Young-diagram inequalities for an SU(3) strip with three sites, two triangles and one pendant site per cell

For each n ∈ ℤ, the sites aₙ, bₙ and cₙ have three states (colours), P swaps two sites, and

H = Σₙ [2 P(aₙ, bₙ) + P(aₙ, cₙ) + P(cₙ, aₙ₊₁) + P(aₙ, aₙ₊₁) + P(cₙ, cₙ₊₁)].

Bound the ground-state energy per cell, e, in exact rationals.

Bounds and percentage ranges are rounded outwards (lower ends down, upper ends up), but values after ≈ are rounded to the nearest. The gap and percentages come from the printed bounds.

Averaged over n, let x = ⟨P(aₙ, bₙ)⟩, y = ⟨P(aₙ, cₙ) + P(cₙ, aₙ₊₁)⟩/2, z = ⟨P(aₙ, aₙ₊₁)⟩ and u = ⟨P(cₙ, cₙ₊₁)⟩, so that e = 2x + 2y + z + u. A block here is two groups of sites, with one coupling inside each and one between them. The sum P(A) of all swaps in a group equals Σ(column − row) over the boxes of its Young diagram, which has at most three rows and is written by row lengths. The swaps across are P(A; B) = P(A ∪ B) − P(A) − P(B), and α⊗β → γ gives the diagrams of A, B and A ∪ B. A block's lowest level, averaged over its images under the lattice's symmetries, is a linear inequality on the means, and a linear program combines these.

Single bonds give x ≥ −1, y ≥ −1, z ≥ −1 and u ≥ −1, so e ≥ −2 − 2 − 1 − 1 = −6. Such blocks of three gain nothing in x, y, z and u alone.

Blocks of four sites:
- P(c₁, a₃; a₂, c₂) is least for [11]⊗[2] → [211], at −2 + 1 − 1 = −2, tied with [2]⊗[11] → [211] and [2]⊗[2] → [22], so 2y + z + u ≥ −2 (the last optimum had −4).
Then e = 2x + (2y + z + u) ≥ −2 − 2 = −4. An optimal point is x = −1, y = −1/3, z = −1/2, u = −5/6.

Blocks of five sites:
- P(c₁, b₂, c₂, a₃; a₂) is least for [22]⊗[1] → [221], at −2 − 0 = −2, tied with [31]⊗[1] → [311], so x + 2y + z ≥ −2 (was −13/6).
- P(a₁, c₁, b₂, a₃; a₂) is least for [22]⊗[1] → [221], at −2 − 0 = −2, tied with [31]⊗[1] → [311], so x + y + 2z ≥ −2 (was −7/3).
- P(c₁, a₂, a₃, c₃; c₂) is least for [22]⊗[1] → [221], at −2 − 0 = −2, tied with [31]⊗[1] → [311], so y + u ≥ −1 (was −7/6).
Then e = (4/3)x + (1/3)(x + 2y + z) + (1/3)(x + y + 2z) + (y + u) ≥ −4/3 − 2/3 − 2/3 − 1 = −11/3 ≈ −3.6667. An optimal point is x = −1, y = −1/3, z = −1/3, u = −2/3.

Blocks of six sites:
- P(a₁, c₁, b₂, c₂, a₃; a₂) is least for [32]⊗[1] → [321], at 0 − 2 = −2, tied with [41]⊗[1] → [411], so x + 2y + 2z ≥ −2 (was −7/3).
Then e = (3/2)x + (1/2)(x + 2y + 2z) + (y + u) ≥ −3/2 − 1 − 1 = −7/2 = −3.5. An optimal point is x = −1, y = 0, z = −1/2, u = −1.

All two-group blocks of up to six among seven consecutive sites (ordered a₁, b₁, c₁, a₂, …), with 13 unknowns, stay at −7/2.

From above, take products of antisymmetrized blocks. A swap is −1 inside one, and between blocks its mean is the chance of equal colours. Periods of 1, 2, 3 and 4 cells were searched.
- Single sites, repeated every three cells: give colour 1 to a₁, b₂, c₂, b₃, colour 2 to b₁, c₁, a₃ and colour 3 to a₂, c₃. Then x = 0, y = 0, z = 0 and u = 0, so e ≤ 0.
- Pairs, repeated every four cells: antisymmetrize a₁b₁ in colours {1, 2}, c₁c₂ in colours {1, 3}, a₂b₂ in colours {2, 3}, a₃b₃ in colours {1, 2}, c₃c₄ in colours {2, 3} and a₄b₄ in colours {1, 3}. Then x = −1, y = 1/4, z = 1/4 and u = (−2×1 + 2×1/4)/4 = −3/8, so e ≤ −13/8 = −1.625.
- Up to three sites, repeated every cell: antisymmetrize a₁b₁c₁ in a singlet. Then x = −1, y = (1/3 − 1)/2 = −1/3, z = 1/3 and u = 1/3, so e ≤ −2.

Numerically, weighted clusters of 9 sites certify e ≥ −2.813 (0.9 s for the best cluster tried), and a matrix-product state of bond dimension 32 certifies e ≤ −2.477 (5 s). The gap between the rational bounds −7/2 and −2 is 1.50, about 34% of the best upper bound's depth below the infinite-temperature energy of 2. By the numerical bounds, the rational lower bound's own error is 45 to 69% of that gap.

The matrix-product state has x = −0.911, y = −0.210, z = 0.120 and u = −0.356 (uncertified). Its excess over −7/2, which includes its own error, is the sum of each inequality's slack times its multiplier:

inequality | slack | multiplier | product
x ≥ −1 | 0.089 | 3/2 | 0.134
x + 2y + 2z ≥ −2 | 0.909 | 1/2 | 0.455
y + u ≥ −1 | 0.434 | 1 | 0.434

These products, from the rounded means, add up to 1.023.

With coupling J on the y, z and u bonds, e = 2x + 2Jy + Jz + Ju. The inequalities above give:

J | optimal x, y, z, u | e ≥
0 to 4 | −1, 0, −1/2, −1 | −2 − (3/2)J
4 to 8 | 0, 0, −1, −1 | −2J